Thermal correlation of the spin-½ anisotropic XY ferromagnet in a field on the chain at T = 4

The infinite chain has a site at each integer. Bonds join sites that differ by 1. Each site has Pauli matrices X, Y, Z, and H is the sum of −2 XᵢXⱼ − YᵢYⱼ over bonds and −2 Zᵢ over sites. Bound ⟨X₁X₂⟩, where spin 1 is on the site at 0 and spin 2 is on the site at 1, in any equilibrium state at temperature T = 4 that has all of H's symmetries.

Bounds are rounded outwards (lower ones down, upper ones up), unless marked "about". Gaps come from the printed numbers.

In equilibrium no local operator a can lower the free energy, which gives the energy–entropy balance ⟨a†[H,a]⟩/T ≥ ⟨a†a⟩ ln(⟨a†a⟩/⟨aa†⟩). The right side is convex, and so at least its tangent (1 + t)⟨a†a⟩ − c⟨aa†⟩ whenever c ≥ eᵗ.

Let spins 3 and 4 be those at positions −1 and 2. Then [H, X₁] = 2iZ₁Y₂ + 2iZ₁Y₃ − 4iY₁ and [H, Z₁] = 4iY₁X₂ + 4iY₁X₃ − 2iX₁Y₂ − 2iX₁Y₃, and so on. Symmetry, with complex conjugation, reduces the averages needed below to m₁ = ⟨X₁X₂⟩, m₂ = ⟨Z₁⟩, m₃ = ⟨Y₁Y₂⟩, m₄ = ⟨Z₁Z₂⟩, m₅ = ⟨Z₁Y₂Y₃⟩, m₆ = ⟨Z₁X₂X₃⟩, m₇ = ⟨X₂X₃⟩, m₈ = ⟨X₁X₂Z₃⟩, m₉ = ⟨Y₁Y₂Z₃⟩ and m₁₀ = ⟨Y₂Y₃⟩. Each inequality is scaled to whole numbers.

For a lower bound:
a = −iY₂ − iY₁ − iY₁Z₂ − iZ₁Y₂ has ⟨a†a⟩ = 4 + 2m₁ + 4m₂ + 2m₃, ⟨aa†⟩ = 4 + 2m₁ + 4m₂ + 2m₃ and ⟨a†[H,a]⟩ = 24m₁ + 4m₂ + 4m₄ − 4m₅ + 8m₆ + 16m₇ + 16m₈, and with t = 0, c = 1 gives 6m₁ + m₂ + m₄ − m₅ + 2m₆ + 4m₇ + 4m₈ ≥ 0.
a = −iY₂ + iY₁ − iY₁Z₂ + iZ₁Y₂ has ⟨a†a⟩ = 4 − 2m₁ − 4m₂ − 2m₃, ⟨aa†⟩ = 4 − 2m₁ − 4m₂ − 2m₃ and ⟨a†[H,a]⟩ = 24m₁ + 4m₂ − 4m₄ − 4m₅ + 8m₆ − 16m₇ − 16m₈, and with t = 0, c = 1 gives 6m₁ + m₂ − m₄ − m₅ + 2m₆ − 4m₇ − 4m₈ ≥ 0.
a = −iY₂ + X₁Z₂ − iY₁Z₂ has ⟨a†a⟩ = 3 − 2m₁ + 2m₂, ⟨aa†⟩ = 3 + 2m₁ − 2m₂ and ⟨a†[H,a]⟩ = 20m₁ + 6m₂ + 4m₃ − 2m₅ + 4m₆ − 8m₇ + 8m₈ + 4m₉, and with t = 1/2, c = 5/3 gives 3 + 68m₁ − 29m₂ + 6m₃ − 3m₅ + 6m₆ − 12m₇ + 12m₈ + 6m₉ ≥ 0.
a = Z₂ − iX₁Y₂ + Y₁Y₂ − Z₁Z₂ has ⟨a†a⟩ = 4 − 4m₂, ⟨aa†⟩ = 4 + 4m₁ and ⟨a†[H,a]⟩ = −16 + 32m₁ + 20m₂ + 12m₃ − 4m₄ − 8m₆ + 8m₇ − 16m₈ − 4m₉, and with t = −1/2, c = 5/8 gives −7 + 21m₁ + 14m₂ + 6m₃ − 2m₄ − 4m₆ + 4m₇ − 8m₈ − 2m₉ ≥ 0.
Stationarity, ⟨[H, X₁Y₂]⟩ = 0, gives 2m₁ − m₂ − 2m₃ + m₅ − 2m₆ = 0.
Added with weights 5, 4, 1, 2, 8, these make −11 + 180m₁ + 2m₃ − 3m₄ − 4m₅ + 2m₉ ≥ 0. As no m exceeds 1 in size, m₁ ≥ 0.

For an upper bound:
a = X₁X₂ + Y₁Y₂ + Z₁Z₂ has ⟨a†a⟩ = 3 − 2m₁ − 2m₃ − 2m₄, ⟨aa†⟩ = 3 − 2m₁ − 2m₃ − 2m₄ and ⟨a†[H,a]⟩ = 16m₁ + 8m₃ − 16m₇ − 8m₁₀, and with t = 0, c = 1 gives 2m₁ + m₃ − 2m₇ − m₁₀ ≥ 0.
a = Z₂ + iX₁Y₂ − iY₁X₂ − Z₁ has ⟨a†a⟩ = 4 + 4m₁ + 4m₃ − 4m₄, ⟨aa†⟩ = 4 − 4m₁ − 4m₃ − 4m₄ and ⟨a†[H,a]⟩ = 24 + 40m₁ + 32m₃ − 24m₄ + 16m₇ + 8m₁₀, and with t = 2, c = 15/2 gives 12 − 16m₁ − 17m₃ − 12m₄ + 2m₇ + m₁₀ ≥ 0.
a = Z₂ + iX₁Y₂ + iY₁X₂ + Z₁ has ⟨a†a⟩ = 4 + 4m₁ − 4m₃ + 4m₄, ⟨aa†⟩ = 4 − 4m₁ + 4m₃ + 4m₄ and ⟨a†[H,a]⟩ = 8 + 24m₁ + 32m₂ + 8m₄ + 16m₇ − 8m₁₀, and with t = 2, c = 15/2 gives 10 − 18m₁ + 4m₂ + 21m₃ + 10m₄ + 2m₇ − m₁₀ ≥ 0.
a = −iY₂ − X₁Z₂ − iY₁ − Z₁X₂ has ⟨a†a⟩ = 4 + 4m₁ + 4m₃ − 4m₄, ⟨aa†⟩ = 4 − 4m₁ + 4m₃ + 4m₄ and ⟨a†[H,a]⟩ = 16 + 32m₁ + 24m₃ − 16m₄ + 16m₇ + 8m₁₀, and with t = 2, c = 15/2 gives 11 − 17m₁ + 12m₃ + 19m₄ + 2m₇ + m₁₀ ≥ 0.
Added with weights 9, 12, 7, 4, these make 258 − 368m₁ + 28m₂ + 2m₄ + 28m₇ ≥ 0. As no m exceeds 1 in size, m₁ ≤ 79/92, about 0.859.

Imposing this for every a on k connected sites, at 12 equally spaced t up to ±2.2, with stationarity and positive density matrices on k + 1 sites, is a semidefinite program. Gaps are relative to a 14-site cluster's uncertified 0.39.
k | shapes of k sites | unknown averages | m₁ ≥ | m₁ ≤ | gap | time
1 | 1 | 4 | −0.209 | 1.000 | 310% | 0.3 s
2 | 1 | 12 | 0.122 | 0.707 | 150% | 0.1 s
3 | 1 | 37 | 0.255 | 0.558 | 78% | 0.8 s
4 | 1 | 123 | 0.319 | 0.473 | 39% | 47 s

At k = 3, the range is [−0.834, 0.834] without the balance inequalities, [0.250, 0.794] with only the negative t, [0.200, 0.559] with only the positive t, and [0.250, 0.573] with four t up to ±1.8. Leaving out stationarity gives [0.234, 0.576]. At other temperatures, with the t spaced to suit, it is [0.112, 0.135] at T = 16, [0.189, 0.286] at T = 8, [0.275, 0.780] at T = 2 and [0.283, 0.813] at T = 1.